An electron in a nanocrystal of tetrahedral symmetry with 18 facets

In nm, the crystal is cut out by x ≤ 5 and 2x + y + z ≤ 11, with their images under permutations of x, y and z and changes of two signs. Bound the lowest eigenvalue λ of the continuum −∇² with hard walls, and the confinement energy 38.1λ/m meV for an effective mass of m = 0.067 electron masses.

Bounds are rounded outwards (lower ones down, upper ones up). Gaps, percentages and energies in meV come from the printed bounds.

facet | copies | corners | area | distance from (0, 0, 0) | copies×area/distance
x = 5 | 6 | (5, 4, −5), (5, 5, −5), (5, 5, −4), (5, −4, 5), (5, −5, 5), (5, −5, 4) | 19 | 5 | 114/5
2x + y + z = 11 | 12 | (5, 5, −4), (11/4, 11/4, 11/4), (5, −4, 5) | 81√6/8 | 11√6/6 | 729/11

The volume is 190 + 891/2 = 1271/2, and a ball of that volume has a lower level (Faber–Krahn), so λ ≥ 0.3469. A trial state that is constant on scaled copies of the surface gives λ ≤ π²Σ(area/distance)/(3×volume) ≈ π²×89.073/(3×635.50), at most 0.4612.

The section at height z or −z has the area S = 236/3 − 4z²/3 for 0 ≤ z ≤ 11/4, 115/3 + 88z/3 − 20z²/3 for 11/4 ≤ z ≤ 4 and 49 + 24z − 6z² for 4 ≤ z ≤ 5. By Faber–Krahn in the plane it costs at least V = (2.4048255…)²π/S, so the lowest level of −f″ + Vf is a lower bound. With each slab's least V, integrate −f″ + Vf = 0.343f downwards from f(5) = 0:

down to z | largest S | V ≥ | −f′/f
4.75 | 27.63 | 0.657 | 4.03
4.5 | 35.50 | 0.511 | 2.03
4.25 | 42.63 | 0.426 | 1.36
4 | 49.00 | 0.370 | 1.02
3.75 | 54.58 | 0.332 | 0.811
3.5 | 59.33 | 0.306 | 0.667
3.25 | 63.25 | 0.287 | 0.559
3 | 66.33 | 0.273 | 0.475
2.75 | 68.58 | 0.264 | 0.407
2.5 | 70.33 | 0.258 | 0.350
2.25 | 71.92 | 0.252 | 0.301
2 | 73.33 | 0.247 | 0.257
1.75 | 74.58 | 0.243 | 0.218
1.5 | 75.67 | 0.240 | 0.182
1.25 | 76.58 | 0.237 | 0.149
1 | 77.33 | 0.234 | 0.117
0.75 | 77.92 | 0.233 | 0.087
0.5 | 78.33 | 0.231 | 0.058
0.25 | 78.58 | 0.231 | 0.029
0 | 78.67 | 0.230 | 0.0011

With no node and f still growing at the middle, λ ≥ 0.343. Among states even under x ↔ y and x ↔ −y, Liu's Crouzeix–Raviart bound (11252 faces) puts the first two levels above 0.362 and 0.66. Given the second, Lehmann–Goerisch turns each Ritz upper bound into a lower one, here with polynomials on 92 tetrahedra:

degree | functions | lower | upper | gap/upper | time
2 | 94 | 0.375 | 0.407 | 7.9% | 20 ms
3 | 347 | 0.3923 | 0.3940 | 0.43% | 60 ms
4 | 860 | 0.39314 | 0.39346 | 0.081% | 0.1 s
6 | 3034 | 0.393320 | 0.393370 | 0.013% | 0.8 s

With 0.393320 ≤ λ ≤ 0.393370, the energy is 223.664 to 223.693 meV, of which Faber–Krahn proves 88% and the slices 87%. The lowest level that is odd under x ↔ y lies in [0.7705, 0.7720], by the same method, so it is 214.45 to 215.34 meV higher.